Keeping one direction of a positive remainder for a linear rotor in an axial field

(a) A linear rotor has H = L² + V with V = −2 cos θ, in units of its rotational constant. E₀ is its lowest energy with L_z = 1. Compare V with a solvable potential, then improve that bound by the Cauchy–Schwarz inequality.
(b) As in (a), with V = −4 cos θ.
(c) As in (a), with V = −6 cos θ.

Bounds are rounded outwards (lower ones down, upper ones up). Percentages come from the rounded numbers as printed.

(a) Writing ψ = f(θ) sin θ e^(iϕ) turns H into −∇² + V on f, where ∇²f = f″ + 3f′ cot θ, with weight sin³θ, and V gains the constant 2. With c = cos θ ∈ [−1, 1] and the constant 2 included, V = 2 − 2c.

Without V, H₀ has the levels n(n + 3), with φ = 1 at energy e₀ = 0 and a gap Δ = 4 above it. The remainder P = V is nonnegative,
  V = 2 − 2c = 2(1 − c) ≥ 0
and dropping it gives E₀ ≥ 0.

Keep instead P ≥ |Pφ⟩⟨Pφ|/⟨P⟩ and H₀ ≥ e₀ + Δ(1 − |φ⟩⟨φ|). Their sum exceeds e₀ by at least the lower eigenvalue δ of a 2 × 2 matrix on the span of φ and Pφ, with trace Δ + ⟨P²⟩/⟨P⟩ and determinant Δ⟨P⟩. Averaging over the normalized measure, ⟨cⁿ⁺²⟩/⟨cⁿ⟩ = (n + 1)/(n + 5) and odd moments vanish, so ⟨c²⟩ = 1/5. Then
  ⟨P⟩ = ⟨−2c + 2⟩ = 2
  ⟨P²⟩ = ⟨4c² − 8c + 4⟩ = 4/5 + 4 = 24/5
  trace = 4 + (24/5)/2 = 32/5 and determinant = 8
so E₀ ≥ δ = 16/5 − √((16/5)² − 8) = 16/5 − 2√14/5 > 1.703. From above, φ itself gives E₀ ≤ 2.

Take f = 1 + 2c/3 + c²/3, so that f′ = (−2c/3 − 2/3) sin θ. With ⟨c⁴⟩ = 3/35 as well,
  norm = ⟨c⁴/9 + 4c³/9 + 10c²/9 + 4c/3 + 1⟩ = 1/105 + 2/9 + 1 = 388/315
  kinetic = ⟨−4c⁴/9 − 8c³/9 + 8c/9 + 4/9⟩ = −4/105 + 4/9 = 128/315
  potential = ⟨−2c⁵/9 − 2c⁴/3 − 4c³/3 − 4c²/9 + 2c/3 + 2⟩ = −2/35 − 4/45 + 2 = 584/315
and E₀ ≤ (128/315 + 584/315)/(388/315) = 178/97 < 1.836.

So 1.703 ≤ E₀ ≤ 1.836, a gap of 3.5% of the height above the bottom of the well (3.81). Numerically (uncertified) E₀ ≈ 1.8051. On the same scale the lower bounds 0.000 and 1.703 miss it by 47% and 2.7%, and the upper bounds 2.000 and 1.836 by 5.1% and 0.81%. The projection recovers 94% of what dropping P lost.

(b) With c = cos θ ∈ [−1, 1] and the constant 2 included, V = 2 − 4c.

Without V, H₀ has the levels n(n + 3), with φ = 1 at energy e₀ = 0 and a gap Δ = 4 above it. The remainder P = V + 2 is nonnegative,
  V + 2 = 4 − 4c = 4(1 − c) ≥ 0
and dropping it gives E₀ ≥ −2.

Averaging over the normalized measure, ⟨cⁿ⁺²⟩/⟨cⁿ⟩ = (n + 1)/(n + 5) and odd moments vanish, so ⟨c²⟩ = 1/5. Then
  ⟨P⟩ = ⟨−4c + 4⟩ = 4
  ⟨P²⟩ = ⟨16c² − 32c + 16⟩ = 16/5 + 16 = 96/5
  trace = 4 + (96/5)/4 = 44/5 and determinant = 16
so E₀ ≥ −2 + δ = −2 + 22/5 − √((22/5)² − 16) = 12/5 − 2√21/5 > 0.56. From above, φ itself gives E₀ ≤ −2 + 4 = 2.

Take f = 1 + c + c², so that f′ = (−2c − 1) sin θ. With ⟨c⁴⟩ = 3/35 as well,
  norm = ⟨c⁴ + 2c³ + 3c² + 2c + 1⟩ = 3/35 + 3/5 + 1 = 59/35
  kinetic = ⟨−4c⁴ − 4c³ + 3c² + 4c + 1⟩ = −12/35 + 3/5 + 1 = 44/35
  potential = ⟨−4c⁵ − 6c⁴ − 8c³ − 2c² + 2⟩ = −18/35 − 2/5 + 2 = 38/35
and E₀ ≤ (44/35 + 38/35)/(59/35) = 82/59 < 1.39.

So 0.56 ≤ E₀ ≤ 1.39, a gap of 16% of the height above the bottom of the well (5.27). Numerically (uncertified) E₀ ≈ 1.270. On the same scale the lower bounds −2.00 and 0.56 miss it by 62% and 13%, and the upper bounds 2.00 and 1.39 by 14% and 2.3%. The projection recovers 78% of what dropping P lost. Temple's inequality can't use this φ and this gap, because ⟨P⟩ ≥ Δ.

(c) With c = cos θ ∈ [−1, 1] and the constant 2 included, V = 2 − 6c.

Without V, H₀ has the levels n(n + 3), with φ = 1 at energy e₀ = 0 and a gap Δ = 4 above it. The remainder P = V + 4 is nonnegative,
  V + 4 = 6 − 6c = 6(1 − c) ≥ 0
and dropping it gives E₀ ≥ −4.

Averaging over the normalized measure, ⟨cⁿ⁺²⟩/⟨cⁿ⟩ = (n + 1)/(n + 5) and odd moments vanish, so ⟨c²⟩ = 1/5. Then
  ⟨P⟩ = ⟨−6c + 6⟩ = 6
  ⟨P²⟩ = ⟨36c² − 72c + 36⟩ = 36/5 + 36 = 216/5
  trace = 4 + (216/5)/6 = 56/5 and determinant = 24
so E₀ ≥ −4 + δ = −4 + 28/5 − √((28/5)² − 24) = 8/5 − 2√46/5 > −1.12. From above, φ itself gives E₀ ≤ −4 + 6 = 2.

Take f = 1 + 2c + c², so that f′ = (−2c − 2) sin θ. With ⟨c⁴⟩ = 3/35 as well,
  norm = ⟨c⁴ + 4c³ + 6c² + 4c + 1⟩ = 3/35 + 6/5 + 1 = 16/7
  kinetic = ⟨−4c⁴ − 8c³ + 8c + 4⟩ = −12/35 + 4 = 128/35
  potential = ⟨−6c⁵ − 22c⁴ − 28c³ − 12c² + 2c + 2⟩ = −66/35 − 12/5 + 2 = −16/7
and E₀ ≤ (128/35 − 16/7)/(16/7) = 3/5 = 0.6.

So −1.12 ≤ E₀ ≤ 0.60, a gap of 27% of the height above the bottom of the well (6.49). Numerically (uncertified) E₀ ≈ 0.490. On the same scale the lower bounds −4.00 and −1.12 miss it by 69% and 25%, and the upper bounds 2.00 and 0.60 by 23% and 1.7%. The projection recovers 64% of what dropping P lost. Temple's inequality can't use this φ and this gap, because ⟨P⟩ ≥ Δ.